Solvable potentials from below for a sech-type well in four-dimensional hyperbolic space

(a) A particle in four-dimensional hyperbolic space of curvature −1 has H = −∇² + V with V = −36 sech²r + 10 sech⁴r (ħ²/2m = 1), where r is the distance from a fixed point. E₀ < E₁ < … are its levels among radial states. Bound the first levels from below, each by its own solvable potential, and enclose the spacing E₁ − E₀.
(b) As in (a), with V = −60 sech²r + 10 sech⁴r.

Bounds are rounded outwards (lower ones down, upper ones up). Percentages and bounds on E₁ − E₀ come from the rounded numbers as printed.

(a) Here ∇²ψ = ψ″ + 3ψ′ coth r, with weight sinh³r. Put y = sech²r ∈ (0, 1], so that y′ = −2y tanh r, tanh²r = 1 − y and V = 10y² − 36y.

By the min–max principle, V ≥ V₀ + C everywhere puts each level at least C above the matching level of V₀. The best V₀ can differ for each n.

Level n = 0. The Pöschl–Teller potential V₀ = −99y/4 has levels eₙ = 9/4 − (3 − 2n)² for n < 3/2, and a continuum from 9/4. Since
  V − V₀ + 19/6 = 19/6 − 45y/4 + 10y² = 10(y − 9/16)² + 1/384 ≥ 0
min–max gives E₀ ≥ −27/4 − 19/6 = −119/12.

Level n = 1. The Pöschl–Teller potential V₀ = −30y has levels eₙ = 9/4 − (7/2 − 2n)² for n < 7/4, and a continuum from 9/4. Since
  V − V₀ + 9/10 = 9/10 − 6y + 10y² = 10(y − 3/10)² ≥ 0
min–max gives E₁ ≥ −9/10.

Upper bounds. The eigenvalues of H on any two-dimensional subspace, its Ritz values, lie above E₀ and E₁ in turn. Take φ = sech³r and the orthogonal χ = (y − 3/7)φ. Matrix elements are taken as (g, Hh) = ∫(g′h′ + Vgh). Averaging over the normalized φ², ⟨yⁿ⁺¹⟩/⟨yⁿ⟩ = (2n + 3)/(2n + 7), so ⟨y⟩ = 3/7, ⟨y²⟩ = 5/21, ⟨y³⟩ = 5/33 and ⟨y⁴⟩ = 15/143. Then
  (φ, Hφ) = ⟨9 − 45y + 10y²⟩ = 9 − 135/7 + 50/21 = −166/21
  (φ, Hχ) = ⟨−27/7 + 240y/7 − 387y²/7 + 10y³⟩ = −27/7 + 720/49 − 645/49 + 50/33 = −1312/1617
  (χ, Hχ) = ⟨81/49 − 1035y/49 + 3457y²/49 − 487y³/7 + 10y⁴⟩ = 81/49 − 3105/343 + 17285/1029 − 2435/231 + 150/143 = −13792/147147
  ‖χ‖² = ⟨9/49 − 6y/7 + y²⟩ = 9/49 − 18/49 + 5/21 = 8/147
The Ritz values solve (E + 166/21)(E + 1724/1001) = 215168/17787, so E₀ ≤ −2065/429 − √((9283/3003)² + 215168/17787) < −9.46 and E₁ ≤ −2065/429 + √((9283/3003)² + 215168/17787) < −0.16.

So −9.92 ≤ E₀ ≤ −9.46 and −0.90 ≤ E₁ ≤ −0.16, which gives 8.56 ≤ E₁ − E₀ ≤ 9.76. Numerically (not certified) the levels are −9.510 and −0.199, so the lower bounds −9.92 and −0.90 miss by 4.4% and 7.5% of the first spacing.

(b) Put y = sech²r ∈ (0, 1], so that y′ = −2y tanh r, tanh²r = 1 − y and V = 10y² − 60y.

Level n = 0. The Pöschl–Teller potential V₀ = −418y/9 has levels eₙ = 9/4 − (29/6 − 2n)² for n < 29/12, and a continuum from 9/4. Since
  V − V₀ + 23/5 = 23/5 − 122y/9 + 10y² = 10(y − 61/90)² + 1/162 ≥ 0
min–max gives E₀ ≥ −190/9 − 23/5 = −1157/45.

Level n = 1. The Pöschl–Teller potential V₀ = −460y/9 has levels eₙ = 9/4 − (31/6 − 2n)² for n < 31/12, and a continuum from 9/4. Since
  V − V₀ + 160/81 = 160/81 − 80y/9 + 10y² = 10(y − 4/9)² ≥ 0
min–max gives E₁ ≥ −70/9 − 160/81 = −790/81.

Level n = 2. The Pöschl–Teller potential V₀ = −56y has levels eₙ = 9/4 − (11/2 − 2n)² for n < 11/4, and a continuum from 9/4. Since
  V − V₀ + 2/5 = 2/5 − 4y + 10y² = 10(y − 1/5)² ≥ 0
min–max gives E₂ ≥ −2/5.

Upper bounds. Take φ = (sech r)^(9/2) and the orthogonal χ = (y − 3/5)φ. Averaging over the normalized φ², ⟨yⁿ⁺¹⟩/⟨yⁿ⟩ = (n + 3)/(n + 5), so ⟨y⟩ = 3/5, ⟨y²⟩ = 2/5, ⟨y³⟩ = 2/7 and ⟨y⁴⟩ = 3/14. Then
  (φ, Hφ) = ⟨81/4 − 321y/4 + 10y²⟩ = 81/4 − 963/20 + 4 = −239/10
  (φ, Hχ) = ⟨−243/20 + 387y/5 − 381y²/4 + 10y³⟩ = −243/20 + 1161/25 − 381/10 + 20/7 = −667/700
  (χ, Hχ) = ⟨729/100 − 6399y/100 + 3059y²/20 − 457y³/4 + 10y⁴⟩ = 729/100 − 19197/500 + 3059/50 − 457/14 + 15/7 = −53/125
  ‖χ‖² = ⟨9/25 − 6y/5 + y²⟩ = 9/25 − 18/25 + 2/5 = 1/25
The Ritz values solve (E + 239/10)(E + 53/5) = 444889/19600, so E₀ ≤ −69/4 − √((133/20)² + 444889/19600) < −25.43 and E₁ ≤ −69/4 + √((133/20)² + 444889/19600) = √52466/28 − 69/4 < −9.06.

So −25.72 ≤ E₀ ≤ −25.43 and −9.76 ≤ E₁ ≤ −9.06, which gives 15.67 ≤ E₁ − E₀ ≤ 16.66. Numerically (not certified) the levels are −25.436, −9.094 and 0.223, so the lower bounds −25.72, −9.76 and −0.40 miss by 1.7%, 4.1% and 3.8% of the first spacing.